Contact forces on a line: energy bounds for AABBC with masses 6 : 2 : 3

Particles on a continuous line, at zero total momentum, have H = Σpᵢ²/2mᵢ − Σgᵢⱼ δ(xᵢ − xⱼ), with ħ = 1, masses m_A = 6, m_B = 2 and m_C = 3, and couplings g_AA = 1, g_AB = 4, g_AC = 2, g_BB = −1 and g_BC = 3. Like particles are bosons. Bound the bottom E of the spectrum of AABBC, and test its stability.

Bounds given as decimals are rounded outwards (lower ones down, upper ones up), and decimal values of ε down. Percentages come from the printed numbers.

Pairs. If the kinetic energy is shared out as Σaᵢⱼpᵢⱼ², with pᵢⱼ conjugate to xᵢ − xⱼ, each attractive pair contributes at least −g²/4a. With μ the reduced mass, the naive a = 1/(8μ) drops the pairs' overall motion, and Hall and Post's a = (mᵢ + mⱼ)/(2μΣm) does not. Their optimized version also mixes spectators' momenta into each pᵢⱼ (particles are numbered alphabetically). Percentages are gaps to the best upper bound, relative to its size.
The attractive pairs AA, AB, AC and BC get a = (1/24, 1/12, 1/16, 5/48) and E ≥ −6 + 4 × (−48) + 2 × (−16) + 2 × (−108/5) = −1366/5 (141%), or a = (2/19, 8/57, 9/76, 25/228) and E ≥ −19/8 + 4 × (−57/2) + 2 × (−76/9) + 2 × (−513/25) ≥ −174.4 (54%). With p₁₂ = (p₁ − p₂)/2, p₁₃ = (p₁ − p₃)/2 + (5/38)p₂ + (9/38)p₄ + (3/19)p₅, p₁₅ = (p₁ − p₅)/2 + (1/9)p₂ + (5/36)(p₃ + p₄) and p₃₅ = (p₃ − p₅)/2 − (1/48)(p₁ + p₂) − (1/12)p₄, the shares can be a = (0.04048, 0.1814, 0.09153, 0.1555), rounded down, and E ≥ −145.2 (28%).

Orderings. Cut space into the orderings of the particles, and split each contact's g into shares y and y′ for the two orderings that meet there. In one ordering, give the particles numbers u that step up by y from left to right. Completing the squares |∂ᵢΨ + 2mᵢuᵢΨ|², with Σmu shifted to 0, absorbs those shares and leaves the energy ε = −2[Σmu² − (Σmu)²/Σm], so E ≥ min ε. One choice is y = g/2. Another is Barta's, 2mᵢuᵢ = −∂ᵢ ln ψ for ψ = exp(−Σκᵢⱼ|xᵢ − xⱼ|) with κ = μg, and then ε is ψ's local energy. Mirror images are counted together.
Here κ = 3 (AA), 6 (AB), 4 (AC), −1 (BB) and 18/5 (BC).
ordering | ε for y = g/2 | 2mu from ψ | its ε
AABBC | −1220/19 | −19, −13, 47/5, 37/5, 76/5 | −8884/75
AABCB | −2733/19 | −19, −13, 47/5, 8, 73/5 | −9766/75
AACBB | −788/19 | −19, −13, 4/5, 83/5, 73/5 | −12484/75
ABABC | −5288/19 | −19, −13/5, −1, 37/5, 76/5 | −6304/75
ABACB | −3741/19 | −19, −13/5, −1, 8, 73/5 | −7186/75
ABBAC | −2132/19 | −19, −13/5, −23/5, 11, 76/5 | −6424/75
ABBCA | −1949/19 | −19, −13/5, −23/5, 36/5, 19 | −5684/75
ABCAB | −3588/19 | −19, −13/5, 0, 7, 73/5 | −6686/75
ABCBA | −312 | −19, −13/5, 0, 13/5, 19 | −4766/75
ACABB | −1373/19 | −19, −36/5, −5, 83/5, 73/5 | −12224/75
ACBAB | −3809/19 | −19, −36/5, 23/5, 7, 73/5 | −7604/75
BAABC | −2148/19 | −73/5, −7, −1, 37/5, 76/5 | −8224/75
BAACB | −59 | −73/5, −7, −1, 8, 73/5 | −9106/75
BABAC | −4064/19 | −73/5, −7, −23/5, 11, 76/5 | −8344/75
BACAB | −96 | −73/5, −7, 0, 7, 73/5 | −8606/75
BBAAC | −788/19 | −73/5, −83/5, 5, 11, 76/5 | −12964/75
Halving is limited by ABCBA, where u = (0, 2, 7/2, 5, 7) and E ≥ −2[1555/4 − (133/2)²/19] = −312 (175%). Barta's choice is limited by BBAAC, and gives E ≥ −12964/75 (53%).

Best shares. Maximizing min ε, with y + y′ ≥ g at each contact, is a convex problem, whose solution is rounded here. The last column compares its multipliers with the orderings' probabilities in the best one-term trial state, each rounded so that they add up to 1.
ordering | y | ε | probability
AABBC | 0.5, 3.1, −0.5, 1.22 | −114.6 | 0.049 / 0.051
AABCB | 0.5, 2.81, −0.18, 1.78 | −114.6 | 0.061 / 0.055
AACBB | 0.5, 1.14, 3.18, −0.5 | −114.5 | 0.055 / 0.045
ABABC | 1.23, 0.9, 1.79, 0.94 | −114.4 | 0.057 / 0.066
ABACB | 1, 1.19, 1.26, 2.06 | −114.1 | 0.069 / 0.071
ABBAC | 1.58, −0.5, 2.21, 1.37 | −114.5 | 0.047 / 0.056
ABBCA | 1.65, −0.5, 2.29, 0.63 | −114.7 | 0.031 / 0.040
ABCAB | 1.15, 1.12, 0.74, 2.57 | −114.9 | 0.062 / 0.068
ABCBA | 1.43, 0.71, 0.71, 1.43 | −114.0 | 0.017 / 0.023
ACABB | 0.58, 0.86, 3.52, −0.5 | −115.0 | 0.062 / 0.052
ACBAB | 0.59, 1.88, 0.48, 2.35 | −114.3 | 0.058 / 0.060
BAABC | 2.77, 0.5, 2.24, 0.64 | −114.3 | 0.098 / 0.099
BAACB | 3, 0.5, 1.28, 2.36 | −114.7 | 0.111 / 0.106
BABAC | 2.42, 0.37, 1.76, 1.41 | −114.4 | 0.084 / 0.085
BACAB | 2.85, 0.72, 0.72, 2.85 | −114.5 | 0.052 / 0.051
BBAAC | −0.5, 3.63, 0.5, 1.42 | −114.7 | 0.087 / 0.072
So E ≥ −115.0, and with six decimals in y, E ≥ −114.5 (1.1%, 0.1 s).

Upper bounds. The state exp(−Σ c × gap between neighbours) is continuous if each rate c depends only on the two groups that the gap separates, and an ordering then has weight Π1/c, as does its mirror image.
Barta's ψ has c = 19 (A|ABBC), 73/5 (B|AABC), 76/5 (C|AABB), 32 (AA|BBC), 108/5 (AB|ABC), 131/5 (AC|ABB), 156/5 (BB|AAC) and 113/5 (BC|AAB), and the weighted mean of its ε gives E ≤ −111.0. Rates (21, 14, 15, 31, 24, 27, 28, 23) give −112.7, and a sum of six such terms gives −113.3 (11 s).

Result. The same method bounds the fragments, whose energies are the break-up thresholds. For the whole cluster, −114.5 ≤ E ≤ −113.3. The thresholds obey E(AABB) ≥ −64.8, E(AABC) ≥ −63.7, E(ABBC) ≥ −50.7 and E(ABC) + E(AB) ≥ −40.2, and the rest are no lower than the last, so AABBC is stable by at least 48.